Weighted clusters for a compass-type model on the J₁–J₂ pyrochlore lattice, K = (−1, −0.2, −0.2)

Spins 1/2 with Pauli matrices σ = (X, Y, Z) sit on the infinite J₁–J₂ pyrochlore lattice. Its 3D cell has four sites (A1 to A4), and A2(−1,0,0) is A2 shifted by (−1,0,0) cells. Each cell's 36 bonds form three symmetry classes:
class 1, K₁ = −1: x-bonds A1–A2, A1–A2(−1,0,0), A1–A3, A1–A3(0,0,−1), A1–A4, A1–A4(0,1,0), A2–A3(1,0,0), A2–A3(0,0,−1), A2–A4(1,0,0), A2–A4(0,1,0), A3–A4, A3–A4(0,1,1) (first neighbours, making a connected net)
class 2, K₂ = −0.2: x-bonds A1–A2(0,−1,0), A1–A2(−1,0,−1), A1–A3(0,1,0), A1–A3(−1,0,−1), A1–A4(1,0,0), A1–A4(0,1,1), A2–A3, A2–A3(1,−1,−1), A2–A4(0,0,−1), A2–A4(1,1,0), A3–A4(0,0,1), A3–A4(−1,1,0) (second neighbours, making separate nets)
class 3, K₃ = −0.2: y-bonds A1–A2(0,0,1), A1–A2(−1,1,0), A1–A3(1,0,0), A1–A3(0,−1,−1), A1–A4(0,0,−1), A1–A4(−1,1,0), A2–A3(0,1,0), A2–A3(1,0,−1), A2–A4, A2–A4(1,1,1), A3–A4(0,1,0), A3–A4(1,0,1) (second neighbours, making separate nets)
H = Σ K σᵞᵢσᵞⱼ counts each bond once. Here γ is the bond's own axis. Bound the ground-state energy per site, e.

Bounds are rounded outwards (lower ones down, upper ones up), and a tiny safety margin can shift even round values. Gaps and percentages come from the printed numbers.

Let k₁, k₂, k₃ be the means of ⟨σᵞσᵞ⟩ over each class. Then e = −3k₁ − 0.6 k₂ − 0.6 k₃. A site's half of its bonds splits by axis into anticommuting sums, with norms (3.6, 0.6) at A1. Their squares add, so e ≥ −√(3.6² + 0.6²) ≥ −3.6497.

Any state bounds e from above. These repeat a unit along the given cell vectors, perhaps with commuting or disjoint gates on top, so that interval arithmetic can evaluate them on the infinite lattice.
optimized unit | repeated by | e ≤
four unentangled spins | (1,0,0) (0,1,0) (0,0,1) | −3.6 + 10⁻⁶
four spins with 36 commuting gates exp(−iθSᶻSᶻ), one a bond, in local axes | (1,0,0) (0,1,0) (0,0,1) | −3.6042
one 16-site cluster | (1,0,2) (1,0,0) (1,−2,0) | −3.6012
one 16-site cluster joined by four 4-site gates | (1,0,2) (1,0,0) (1,−2,0) | −3.6014

For Anderson's cluster bound, spread one cell's total couplings, −12 for k₁, −2.4 for k₂ and −2.4 for k₃, over the matching terms in a cluster, to make an operator W. Averaged over its symmetry copies, ⟨W⟩ = 4e in the ground state, so e ≥ λ/4 for its lowest eigenvalue λ. The weights can be tuned, and other terms added with weights that cancel over equivalent places, since neither changes that average. These are six of 49 clusters tried with tuned weights, each the best trade-off of bound and simplicity in its size range, except V, picked as a weaker contrast:
I, a triangle with two of its 33 neighbours: A1, A2, A4, A2(0,0,1), A4(0,0,−1)
II, a class-1 triangle with four of its 31 neighbours: A1, A2, A4(0,1,0), A3(0,0,−1), A1(0,1,0), A2(−1,0,0), A4(1,0,0)
III, a triangle with five of its 33 neighbours: A1, A2, A4, A1(1,−1,0), A3(1,0,0), A3(0,−1,−1), A2(0,0,1), A4(0,0,−1)
IV, a class-1 triangle with seven of its 31 neighbours: A1, A2, A4(0,1,0), A3(0,0,−1), A1(0,1,0), A2(−1,0,0), A4(1,0,0), A1(1,0,1), A2(0,1,1), A4(0,1,1)
V, a class-2 triangle with six of its 39 neighbours and two further sites: A1, A2(0,−1,0), A4(1,0,0), A2(0,0,1), A4(0,0,−1), A1(1,0,1), A1(0,−1,−1), A2(0,−1,−1), A4(1,0,1), A3(1,0,1), A3(0,−1,−2)
VI, A1 with twelve of its 18 neighbours: A1, A2, A3, A4, A2(−1,0,0), A3(0,0,−1), A4(0,1,0), A2(0,−1,0), A3(0,1,0), A4(1,0,0), A2(−1,0,−1), A3(−1,0,−1), A4(0,1,1)

The table has certified lower bounds on e, with the number of free weights in brackets. The gap is from a row's best bound to the best trial state's energy, relative to that energy's magnitude, 3.6042.
cluster | sites | bonds by class | equal weights | tuned weights | added pair terms | added four-site terms | gap | seconds
I | 5 | 2+2+3 | −3.6183 | −3.6182 (1) | −3.6152 (3) | none free | 0.31% | 0.1
II | 7 | 9+3+3 | −3.6396 | −3.6096 (2) | −3.6096 (6) | −3.6096 (9) | 0.15% | 0.2
III | 8 | 4+4+9 | −3.6123 | −3.6093 (6) | −3.6071 (21) | not run | 0.080% | 0.5
IV | 10 | 9+6+9 | −3.6609 | −3.6090 (5) | −3.6087 (21) | not run | 0.12% | 2
V | 11 | 12+3+6 | −3.6262 | −3.6216 (1) | −3.6216 (3) | not run | 0.48% | 0.8
VI | 13 | 18+12+9 | −3.6183 | −3.6126 (5) | −3.6126 (18) | not run | 0.23% | 25
On III, tuned weights close 37% of the gap from −3.6123 and added pair terms 27%. The 8 sites of III beat the 11 of V by 0.0145.

Number the sites of II from 1 to 7. Each row's terms share its weight evenly.
for | terms | equal weight | mean in a ground state of that W | tuned weight
k₁ | 1–2, 1–3, 2–3 | −4 | 1.000 | 14.1
k₁ | 1–4, 2–4, 3–4 | −4 | 0.974 | −23.8
k₁ | 1–6, 2–7, 3–5 | −4 | 0.991 | −2.3
k₂ | 1–7, 2–5, 3–6 | −2.4 | 0.991 | −2.4
k₃ | 4–5, 4–6, 4–7 | −2.4 | 0.133 | −2.4
Equal weights let k₁ be 0.974 on 1–4 but 1.000 on the equivalent 1–2. Tuning gives these two terms the weights −7.9 and 4.7, and both means become 0.997 in a mixture of the tuned W's lowest states. With these rounded weights, interval Cholesky factorization proves W ≥ −14.4382, so e ≥ −3.6096.

The best lower bound is the table's entry for III with added pair terms, whose certificate isn't printed. So −3.6071 ≤ e ≤ −3.6042, which is 0.0042 to 0.0071 below the unentangled state's −3.6.
uncertified mean | optimum of cluster III | best trial state | difference × coefficient in e
k₁ | 0.9978 | 0.9988 | −0.0030
k₂ | 0.9988 | 0.9988 | 0.0000
k₃ | 0.0239 | 0.0142 | 0.0058
The last column adds up to 0.0028, which differs from cluster III's gap of 0.0029 owing to rounding.

Retuning cluster IV, without added terms, at other values of K₃ gives these bounds, beside its uncertified means:
K₃ | e ≥ | k₁ | k₂ | k₃
−0.8 | −3.7963 | 0.91 | 0.90 | 0.22
−0.6 | −3.6945 | 0.96 | 0.96 | 0.13
−0.4 | −3.6379 | 0.99 | 0.99 | 0.07
0 | −3.6001 | 1.00 | 1.00 | 0.00
0.2 | −3.6090 | 1.00 | 1.00 | −0.03
0.6 | −3.6933 | 0.97 | 0.96 | −0.12
Used as a trial state at another K₃, the original ground state has energy e + (3k₃)(K₃ + 0.2), which can't be below that row's bound. Since e ≤ −3.6042, K₃ = 0 gives k₃ ≥ (−3.6001 + 3.6042)/0.6 ≥ 0.006 and K₃ = −0.4 gives k₃ ≤ (−3.6379 + 3.6042)/(−0.6) ≤ 0.057.